Casimir bounds for Cr₆ as a centred wheel with 5 spokes

All 6 sites are Cr³⁺ (s = 3/2). H = Σ J Sᵢ·Sⱼ over 10 bonds (model values, cm⁻¹):
J = 16 on 1–2, 1–5, 2–3, 3–4, 4–5
J = 6 on 1–6, 2–6, 3–6, 4–6, 5–6
Bound E₀, the lowest of its 4096 energies, by splitting H into solvable pieces.

Bounds are rounded outwards (lower ones down, upper ones up). Gaps, the slack and its shares come from the printed numbers.

If H is a sum of pieces, E₀ is at least the sum of their lowest eigenvalues. S(A) sums the spins on the sites A, so S(A)² = Σ s(s+1) + 2Σ Sᵢ·Sⱼ. Two such spins of sizes a and b, coupled to c (written a ⊗ b → c), have S(A)·S(B) = [c(c+1) − a(a+1) − b(b+1)]/2. Images are under the 10 symmetries generated by (2 5)(3 4) and (1 2 3 4 5).

Minimizing each bond, E₀ ≥ −5×16×(3/2)×(3/2 + 1) − 5×6×(3/2)×(3/2 + 1) = −412.5. That would need S₆·S(1…5) = −5×3.75 = −18.75, below its minimum −12.75.

A star is a site with some of its neighbours. A linear program shares the couplings among stars:
  6 S₁·S(2,5,6) ≥ −6×(3/2)×(9/2 + 1) = −49.5; likewise S₂·S(1,3,6), S₃·S(2,4,6), S₄·S(3,5,6) and S₅·S(1,4,6)
  2 S₁·S(2,5) ≥ −2×(3/2)×(3 + 1) = −12; likewise S₂·S(1,3), S₃·S(2,4), S₄·S(3,5) and S₅·S(1,4)
Pairs in several pieces get their full J: 2×6 + 2×2 = 16 on 1–2 (and pairs equivalent by symmetry). So E₀ ≥ −5×49.5 − 5×12 = −307.5. No weights do better: ⟨Sᵢ·Sⱼ⟩ = −3 on 1–2, 1–5, 2–3, 3–4, 4–5; −2.25 on 1–6, 2–6, 3–6, 4–6, 5–6 obeys all such inequalities at this energy. But it makes S(1,2,6)² = 11.25 + 2×(−3 − 2×2.25) = −3.75, below its minimum 0.75.

Adding triangles:
  6.5 S₁·S(2,5) ≥ −6.5×(3/2)×(3 + 1) = −39; likewise S₂·S(1,3), S₃·S(2,4), S₄·S(3,5) and S₅·S(1,4)
  1.5 S(1,2,6)² ≥ 1.5×(1/2)×(3/2) = 1.125; likewise S(1,5,6)², S(2,3,6)², S(3,4,6)² and S(4,5,6)²
Pairs in several pieces get their full J: 2×6.5 + 3 = 16 on 1–2; 2×3 = 6 on 1–6 (and pairs equivalent by symmetry). Subtract the squares' s(s+1) terms, 22.5×3.75 = 84.375. So E₀ ≥ −5×39 + 5×1.125 − 84.375 = −273.75. Bicliques such as S(1,3)·S(2,6) gain nothing.

S(A)², S(B)² and S(A)·S(B) commute, so mixed pieces are solvable too, bonded or not:
  6 S₆·S(1…5) + 5.8 S(1…5)² is least at 3/2 ⊗ 1/2 → 1: 6×(−1.25) + 5.8×0.75 = −3.15
  −5.8 S₁·S(3,4) + 2.2 S(3,4)² is least at 3/2 ⊗ 1 → 5/2: −5.8×1.5 + 2.2×2 = −4.3 [5 images]
Pairs in several pieces get their full J: 11.6 + 4.4 = 16 on 1–2; 11.6 − 2×5.8 = 0 on 1–3 (and pairs equivalent by symmetry). Subtract the squares' s(s+1) terms, 51×3.75 = 191.25. So E₀ ≥ −3.15 − 5×4.3 − 191.25 = −215.9.

Any state's mean energy bounds E₀ from above. A collinear state with 2, 3, 5 down frustrates 1–6, 2–3, 4–6 and gives −4×36 − 3×13.5 + 2×13.5 + 36 = −121.5. In a coupled state Sᵢ acts as gᵢS(A) (projection theorem), with g = 1 at first. Joining A to B adds the energy K times the product S(A)·S(B), where K = Σ J gᵢgⱼ over the bonds between them:
  Align S(2,5) to 3: g = 1/2.
  S₁ with S(2,5), 3/2 ⊗ 3 → 3/2: product (3.75 − 3.75 − 12)/2 = −6, K = 2×16×(1/2) = 16, energy −96; g scales by (3.75 − 6)/3.75 = −3/5 and 8/5.
  S₃ with S₄, 3/2 ⊗ 3/2 → 1: product (2 − 3.75 − 3.75)/2 = −2.75, K = 16, energy −44; g scales by 1/2 and 1/2.
  S(1,2,5) with S(3,4), 3/2 ⊗ 1 → 1/2: product (0.75 − 3.75 − 2)/2 = −2.5, K = 2×16×(1/2)×(4/5) = 12.8, energy −32; g scales by (3.75 − 2.5)/0.75 = 5/3 and −2/3.
  S(1…5) with S₆, 1/2 ⊗ 3/2 → 1: product (2 − 0.75 − 3.75)/2 = −1.25, K = 6×(−1) + 2×6×(4/3) + 2×6×(−1/3) = 6, energy −7.5.
So E₀ ≤ −96 − 44 − 32 − 7.5 = −179.5, with S = 1.

method | certified E₀ | relative gap to −206.42
10 bonds | ≥ −412.50 | 99.8%
+ 46 stars | ≥ −307.50 | 49%
+ 5 triangles | ≥ −273.75 | 33%
+ 5 bicliques | ≥ −273.75 | 33%
6 pieces as above | ≥ −215.90 | 4.6%
best mixed pieces found (<0.1 s) | ≥ −215.87 | 4.6%
SDP, ⟨O†O⟩ ≥ 0 for O linear in the spins (3 moments, <0.1 s) | ≥ −248.54 | 20%
SDP, O quadratic (21 moments, <0.1 s) | ≥ −209.65 | 1.6%
collinear | ≤ −121.50 | 41%
coupled | ≤ −179.50 | 13%
diagonalization (blocks ≤ 120, <0.1 s) | −206.43 to −206.42 | 0

Uncertified ⟨Sᵢ·Sⱼ⟩, averaged over images, in one of the degenerate ground states (coupled state in brackets): −2.49 (−2.15) on 1–2, −0.25 (−0.25) on 1–6. The last split's slack, −206.42 + 215.9 = 9.48, divides among its pieces by how far their means in that state (from unrounded correlations) exceed their minima:
piece | mean | minimum | share with images
−5.8 S₁·S(3,4) + 2.2 S(3,4)² | −2.404 | −4.3 | 100%
6 S₆·S(1…5) + 5.8 S(1…5)² | −3.15 | −3.15 | 0%

Diagonalization finds S = 1 for the ground state. It puts other total spins, led by 0, above −200.40, so at least 6.02 cm⁻¹ higher.